Is there a gap in a four-state chain with the moves 02 ↔ 11, 13 ↔ 31 and 21 ↔ 30?

Each site of an infinite chain has the states |0⟩, |1⟩, |2⟩, |3⟩, and H = Σhᵢ, where hᵢ acts on 2 consecutive sites as P₁ + P₂ + P₃ + P₄, with orthogonal projectors on
P₁: |02⟩ − 3|11⟩
P₂: 3|13⟩ − |31⟩
P₃: 3|21⟩ + |30⟩
P₄: the span of |01⟩, |23⟩, |33⟩
Bound Δ, the infimum of the positive spectrum over all finite defects and domain walls between zero-energy states.

All bounds are rounded outwards (lower ones down, upper ones up). The percentage width comes from the printed bounds, as does the percentage after “at least”, which is rounded down.

The moves conserve the count N(1) + 2N(2) + 3N(3). Up to period 3, the repeating patterns on which no term acts are 0, 2 and 032.

Upper bounds. H maps a finite defect in such patterns only to other shapes and positions of it, and any positive level among these is at least Δ. A search of hundreds of defects for low levels gave these examples:
- …222 0 222…, …222 11 222… and …222 301 222… form a closed class, which stays in place. On it 10H = [[1,−3,0], [−3,18,3], [0,3,21]]. Here the lowest level is at most 0.04734, a root of 100x³ − 400x² + 399x − 18.
- …000 3 000…, …000 21 000…, …000 111 000… and …000 102 000… form a closed class, which stays in place. On it 10H = [[1,3,0,0], [3,10,−3,0], [0,−3,28,−3], [0,0,−3,11]]. Here the lowest level is at most 0.006300, a root of 50x³ − 200x² + 160x − 1.
- …222 03 000…, …222 021 000…, …222 111 000…, …222 102 000…, …222 3011 000… and …222 3002 000… form a closed class, which stays in place. On it 10H = [[1,3,0,0,0,0], [3,10,−3,0,0,0], [0,−3,27,−3,3,0], [0,0,−3,10,0,3], [0,0,3,0,30,−3], [0,0,0,3,−3,12]]. Here the lowest level is at most 0.00612438.

On 3 sites, h₁+h₂ splits the strings on which it acts into connected classes. Those with the lowest nonzero levels are:
001 (and 10 more with this spectrum): 1
002 011 (and 1 more with this spectrum): [[1,−3], [−3,19]]/10, characteristic polynomial 10x² − 20x + 1, eigenvalues (10 − 3√10)/10, (10 + 3√10)/10
021 030 102 111: [[10,3,0,−3], [3,1,0,0], [0,0,1,−3], [−3,0,−3,18]]/10, characteristic polynomial x(x − 1)(10x² − 20x + 1), eigenvalues 0, (10 − 3√10)/10, 1, (10 + 3√10)/10
023 113 131 212 302 311: [[11,−3,0,0,0,0], [−3,18,−3,0,0,0], [0,−3,10,0,0,−3], [0,0,0,9,3,0], [0,0,0,3,2,−3], [0,0,−3,0,−3,10]]/10, characteristic polynomial (10x² − 20x + 9)(10000x⁴ − 40000x³ + 50000x² − 20000x + 9), eigenvalues 0.000451, (10 − √10)/10, 0.970, 1.03, …
121 130 310: [[9,3,0], [3,10,−3], [0,−3,1]]/10, eigenvalues 0, 7/10, 13/10
133 313 331: [[19,−3,0], [−3,10,−3], [0,−3,11]]/10, eigenvalues 7/10, 13/10, 2
202 211 301 (and 1 more with this spectrum): [[1,−3,0], [−3,18,3], [0,3,11]]/10, characteristic polynomial (x − 1)(100x² − 200x + 9), eigenvalues (10 − √91)/10, 1, (10 + √91)/10
221 230 (and 1 more with this spectrum): [[9,3], [3,11]]/10, characteristic polynomial 10x² − 20x + 9, eigenvalues (10 − √10)/10, (10 + √10)/10

Lower bounds. Let εₘ be the least nonzero level of m consecutive terms with open ends. Terms more than 1 apart commute, so their products are ≥ 0, and ‖h‖ ≤ 1. Squaring the block and adding its translates, as Knabe did, then gives Δ ≥ (mεₘ − 1)/(m − 1), which no length below makes positive. More flexibly, a semidefinite program makes Σᵢⱼhᵢhⱼ/(m − |i − j|) − γΣhᵢ/m + Y⊗1 − 1⊗Y ≥ 0 on the block, where Y acts on the excited states of m − 1 terms, within each class of strings that they connect. Over all translates Y cancels and only distant products are missing, so H² ≥ γH and Δ ≥ γ.
m | largest matrix | εₘ ≥ | in the class of | unknowns in Y | γ | seconds
2 | 6 | 0.000450 | 023 | 6 | fails (≈ −0.90) | 0.02
3 | 16 | 0.000450 | 0232 | 77 | fails (≈ −0.093) | 0.09
4 | 35 | 0.000450 | 02320 | 628 | 0.006056 | 1
5 | 94 | 0.000450 | 023200 | 4902 | 0.00612436 | 17

What mattered at m = 4. Each version of that inequality is limited by a worst block state (uncertified), whose products at distance 0, 1, … add up to about the best γ, in units of its energy. With Y = 0 it has 50, 50, ≈0, ≈0% of its energy on successive terms (averaged over degenerate states), whereas Y forces equal shares.
version | % of its energy in the leading parts of h | products by distance | γ
Y = 0 | P₂: 50, P₁: 46, P₄: 4 | 1.000, −1.333, ≈0, ≈0 | none
no products beyond distance 1 | P₁: 70, P₃: 18, P₄: 12, the rest: <1 | 1.000, −1.352 | none
full | P₁: 76, P₃: 21, P₄: 3, the rest: <1 | 1.0000, −1.2379, 0.2424, 0.0016 | 0.006056

So 0.00612436 ≤ Δ ≤ 0.00612438, a width of under 0.001% of the upper bound. The level ε₅ ≤ 0.000451, with 50, 50, ≈0, ≈0, ≈0% of its energy on successive terms (averaged over its degenerate states), lies at least 92% below Δ: the ends put it inside the bulk gap.